An exciton in a polarizable monolayer in a magnetic field

The Rytova–Keldysh attraction with screening length r₀ = 1 is v = ∫₀^∞ e^(−t) dt/√(r² + t²). In excitonic units the relative motion in the continuum plane has H = −½∇² + V, with V = −v + 0.005r² for equal masses and zero pseudomomentum in a field B = 0.2. Enclose E, the second level with angular momentum m = 0.

Bounds are rounded outwards (lower ones down, upper ones up), and coefficients so as to lower each tangent and raise the parabola. Gaps and percentages come from the printed numbers.

Near 0, v ≈ ln(1.123/r) + r, and far out v ≈ 1/r − 1/r³. Since V ≥ −1/r, the Coulomb level with one node, n = 3/2, gives E ≥ −1²/(2·1.5²) = −2/9. V is convex in 1/r, so it lies above its tangent at r = 2.5, 0.046 − 0.9477/r. Hence E ≥ 0.046 − 0.9477²/(2·1.5²) ≥ −0.1536. V is concave in r², so it lies below the parabola −0.3019 + 0.009374r² that touches at r = 4.7. Its frequency is ω = √0.018748, so E ≤ −0.3019 + 3ω ≤ 0.1089.

Some values, each from the unrounded v:
r | r·v | V | tangent | parabola
0.1 | 0.251 | −2.51 | −9.43 | −0.302
0.4 | 0.538 | −1.34 | −2.32 | −0.300
1 | 0.755 | −0.750 | −0.902 | −0.293
2 | 0.881 | −0.421 | −0.428 | −0.264
3 | 0.930 | −0.265 | −0.270 | −0.218
4 | 0.955 | −0.159 | −0.191 | −0.152
6 | 0.977 | 0.0172 | −0.112 | 0.0356
10 | 0.991 | 0.401 | −0.0488 | 0.636
20 | 0.998 | 1.95 | −0.00139 | 3.45

Temple's E ≥ ⟨H⟩ − variance/(ρ − ⟨H⟩) needs a floor ρ under all but two levels of m = 0. The tangent at r = 4.1, with n = 5/2, gives 0.2354 − 1.578²/(2·2.5²) ≥ 0.0361. Counting nodes in a staircase below V gives ρ = 0.236.

Lehmann's and Ritz's bounds from (1 + αr)exp(−αr), with a geometric sequence of α chosen afresh in each row. The moments (uncertified) are Ritz's, and the variance is that of the mixture with the highest Temple bound. Gaps are relative to the last ⟨v⟩.
functions | first α | ratio | ⟨r⟩ | ⟨v⟩ | variance | lower | upper | gap/⟨v⟩ | seconds, given the α
2 | 0.75 | 1.2 | 4.00 | 0.337 | 0.0044 | −0.031 | −0.012 | 0.058 | 0.07
3 | 0.54 | 1.2 | 3.99 | 0.328 | 0.0035 | −0.027 | −0.015 | 0.037 | 0.04
4 | 0.9 | 1.2 | 3.99 | 0.327 | 0.0011 | −0.0194 | −0.0158 | 0.011 | 0.05
6 | 1 | 1.2 | 3.95 | 0.328 | 5.1e-4 | −0.0177 | −0.0164 | 0.0040 | 0.07
9 | 0.7 | 1.3 | 3.94 | 0.328 | 7.0e-5 | −0.01695 | −0.01667 | 8.5e-4 | 0.09
13 | 0.7 | 1.3 | 3.94 | 0.328 | 1.9e-5 | −0.016739 | −0.016681 | 1.8e-4 | 0.1
18 | 0.9 | 1.2 | 3.94 | 0.328 | 3.5e-6 | −0.016703 | −0.016689 | 4.3e-5 | 0.2

So −0.016703 ≤ E ≤ −0.016689. Half of the variance comes from r < 0.74 with two functions, and from r < 0.0045 with 18. Relative to ⟨v⟩, the earlier lower bounds fall short of the best upper one by 63% (Coulomb) and 42% (tangent).

Varying B:
B | tangent | parabola | lower | upper
0.07 | −0.1819 | −0.0185 | −0.11338 | −0.11332
0.14 | −0.1692 | 0.0459 | −0.06730 | −0.06724
0.2 | −0.1536 | 0.1089 | −0.01671 | −0.01668
0.28 | −0.1274 | 0.1994 | 0.06024 | 0.06031
0.56 | −0.0085 | 0.5427 | 0.37406 | 0.37414